Barta's bound for the Heisenberg model on a 12-site fragment of the square lattice

For 12 spins 1/2, H = Σ Sᵢ·Sⱼ over 12 bonds: 1–3, 2–3, 2–5, 3–4, 4–6, 5–7, 6–8, 7–9, 8–11, 9–10, 10–11, 10–12. Bound the lowest energy E with total Sᶻ = 0, and the step from E to the lowest energy with Sᶻ = 1.

Bounds are rounded outwards (lower ones down, upper ones up) unless marked “about”. Errors and the step's range come from the printed bounds.

Rotating the sublattice {1,2,4,7,8,10} by π about z (Marshall) makes every exchange element −1/2, so E ≥ min Hψ/ψ for any ψ > 0 on the 924 configurations with 6 spins down. By Lieb–Mattis the ground state has spin (6 − 6)/2 = 0, so E is its energy. If a counts antiparallel bonds, ψ = 1 has Hψ/ψ = 3 − a. As a is at most 12 and averages 12×2×6×6/(12×11) = 72/11, −9 ≤ E ≤ −3.545.

Take ψ = tᵃ with t = 1.39. Exchanging an antiparallel bond's spins adds −½t^(the change in a) to the diagonal energy. The worst configuration at each a:
a | configurations | down spins of the worst | Hψ/ψ
12 | 2 | {1,2,4,7,8,10} | −3 − ½(8t⁻² + 4t⁻³) ≥ −5.815
10 | 36 | {1,4,5,8,9,10} | −2 − ½(4 + 2t⁻¹ + 4t⁻²) ≥ −5.755
9 | 72 | {1,2,4,7,8,9} | −1.5 − ½(t³ + 2 + 4t⁻² + 2t⁻³) ≥ −5.251
8 | 164 | {2,3,4,8,9,10} | −1 − ½(3t² + 2 + t⁻¹ + 2t⁻²) ≥ −5.776
7 | 200 | {1,2,6,7,8,9} | −0.5 − ½(t³ + 2t² + 2 + t⁻¹ + t⁻²) ≥ −5.394
6 | 190 | {2,3,4,9,10,11} | −½(6t²) ≥ −5.797
5 | 160 | {1,5…9} | 0.5 − ½(t³ + 4t²) ≥ −4.708
4 | 74 | {1,3,4,6,7,9} | 1 − ½(2t³ + 2t²) ≥ −3.618
3 | 16 | {2,3,4,5,7,9} | 1.5 − ½(t³ + 2t²) ≥ −1.775
2 | 10 | {1,2,3,5,7,9} | 2 − ½(2t³) ≥ −0.686
So E ≥ −5.815. Raising t worsens the row a = 6, and lowering it a = 12. Numerically, those values of a hold 1.8% and 15% of the true state's weight.

For comparison, H is the sum of the stars of 1, 2 and 3 bonds around {1,2,4,7,8,10}, with the minima −(1 + 2)/4, −(2 + 2)/4 and −(3 + 2)/4, so E ≥ −0.75 − 4×1 − 1.25 = −6.

The eigenvector certifies −5.24471 ≤ E ≤ −5.24470. Barta's and Rayleigh's bounds, each optimized, with parameters counted after symmetry and errors relative to that upper end:
  tᵃ (1 parameter): −5.809 (11%) and −5.007 (4.5%)
  a factor per bond (4 parameters): −5.652 (7.8%) and −5.097 (2.8%)
  + pairs at distance 2 (8 parameters): −5.546 (5.7%) and −5.158 (1.7%)
  + all pairs (18 parameters, 0.1 s): −5.361 (2.2%) and −5.219 (0.49%)
Rayleigh's best t is about 1.674, and at its unrounded value Barta's bound is about −8.4.

With 5 spins down, such functions give [−5.058, −4.9368]. So by them alone the singlet–triplet gap lies between −5.058 + 5.219 = 0.161 and −4.9368 + 5.361 = 0.4242. That sector's eigenvector certifies [−4.94503, −4.94502], and the two eigenvectors narrow the difference to [0.29967, 0.29969].